The third electron miniband of a GaAs/AlGaAs superlattice with five layers in 29.5 nm

At zero in-plane momentum, an electron's envelope u(z) has H = −(d/dz) p (d/dz) + V, with p = (38.1/m) meV nm² for a relative mass m. These model layers repeat without end:

layer | material | d (nm) | V (meV) | m
1 | Al0.2Ga0.8As | 1.5 | 165 | 0.084
2 | GaAs | 12 | 0 | 0.067
3 | Al0.1Ga0.9As | 4 | 85 | 0.075
4 | Al0.4Ga0.6As | 2 | 330 | 0.1
5 | Al0.1Ga0.9As | 10 | 85 | 0.075

Enclose miniband 3 for all Bloch vectors, in meV.

All bounds are rounded outwards (lower ones down, upper ones up). Widths, gaps and percentages come from the printed bounds.

A free (Neumann) cut lets u jump, so it can only lower the levels. A hard (Dirichlet) one forces u = 0, and can only raise them. Neither leaves any dependence on the Bloch vector. Cutting all five interfaces leaves boxes with levels V + p(jπ/d)², from j = 0 if free and j = 1 if hard. Here p ≈ 453.6, 568.7, 508.0, 381.0, 508.0 and pπ²/d² ≈ 1990, 38.98, 313.4, 940.1, 50.14. Rounded outwards, the free levels start 0, 38, 85, 85 and the hard ones 39, 136, 156, 286.

Cutting through the middles of layers 1 and 4 leaves two wells.

between layers | lowest free levels ≥ | lowest hard levels ≤
1 and 4 | 15.2, 64.7, 141.3 | 23.1, 89.3, 184.9
4 and 1 | 99.1, 159.1 | 120.4, 226.8

Sorted, these put miniband 3 in [99.1, 120.4] and miniband 4 above 141.3, which proves a gap between them.

Each level is certified by a count. A layer's solution with end values u and w gives ⟨H − E⟩ = a(u² + w²) − 2buw, where q = √(|E − V|/p), a = pq cot qd and b = pq/sin qd (hyperbolic if E < V). Adding these forms gives an exact Schur complement, a cyclic matrix in which neighbouring interfaces couple by −b (the last by +b if u is antiperiodic). So the levels below E number Σ ⌊qd/π⌋, over layers with E > V, plus that matrix's negative pivots (Wittrick–Williams).

By Floquet theory the bottom of miniband 3 is the third periodic level. At E = 109.6, with p and q unrounded in the later columns:

layer | E − V | q | qd | a | b
1 | −55.4 | 0.3495 | 0.524 | 329.59 | 288.96
2 | 109.6 | 0.4390 | 5.268 | −155.06 | −293.89
3 | 24.6 | 0.2201 | 0.880 | 92.37 | 145.01
4 | −220.4 | 0.7606 | 1.521 | 318.83 | 132.96
5 | 24.6 | 0.2201 | 2.201 | −81.47 | 138.33

From the interface before layer 1, the diagonal is 248.12, 174.53, −62.69, 411.20, 237.36 and the corner entry −138.33. These rounded entries have pivots 248, −162, 470, 367, 3.2, of the same signs as the exact ones, so the count is 1 + 1 = 2 and the bottom is above 109.6.

The top of miniband 3 is the third antiperiodic level. At E = 113:

layer | E − V | q | qd | a | b
1 | −52 | 0.3386 | 0.508 | 327.94 | 289.76
2 | 113 | 0.4458 | 5.349 | −187.51 | −315.31
3 | 28 | 0.2348 | 0.939 | 87.27 | 147.78
4 | −217 | 0.7547 | 1.509 | 317.08 | 133.65
5 | 28 | 0.2348 | 2.348 | −117.26 | 167.25

From the interface before layer 1, the diagonal is 210.68, 140.43, −100.24, 404.35, 199.82 and the corner entry 167.25. These rounded entries have pivots 211, −258, 285, 328, −5.5, of the same signs as the exact ones, so the count is 1 + 2 = 3 and the top is below 113.

Bisecting on the same count gives the levels for each choice of cut:

cut at | bottom ≥ | top ≤ | excess over the last row's width | time
every interface | 85 | 156 | 2085% | –
every barrier | 99.1 | 120.4 | 555% | 0.3 s
middle of layer 1 only | 100.5 | 116.9 | 405% | 74 ms on average
middle of layer 2 only | 108.25 | 117.11 | 173% | –
middle of layer 3 only | 109.43 | 114.35 | 51% | –
middle of layer 4 only | 108.77 | 113.87 | 57% | –
middle of layer 5 only | 109.4 | 144.0 | 965% | –
no cut | 109.67 | 112.92 | – | 54 ms

The free cut in layer 1 loses about 9.2 at the bottom. Adding γu² just after it and subtracting γu² just before it changes nothing in the uncut crystal, but makes the bound 107.38 at γ = −120, 109.66 at γ = −250 and 100.26 at γ = −500 meV nm. These γ are chosen from the uncut crystal's edge state, as about half, once and twice its p(du/dz)/u ≈ −248 there.

With no cut, the bottom is also at most 109.68 and the top at least 112.91, so the width lies in [3.23, 3.25]. Miniband 2 ends in [73.58, 73.59], so the gap below lies in [36.08, 36.10]. Miniband 4 starts in [147.20, 147.21], so the gap above lies in [34.28, 34.30].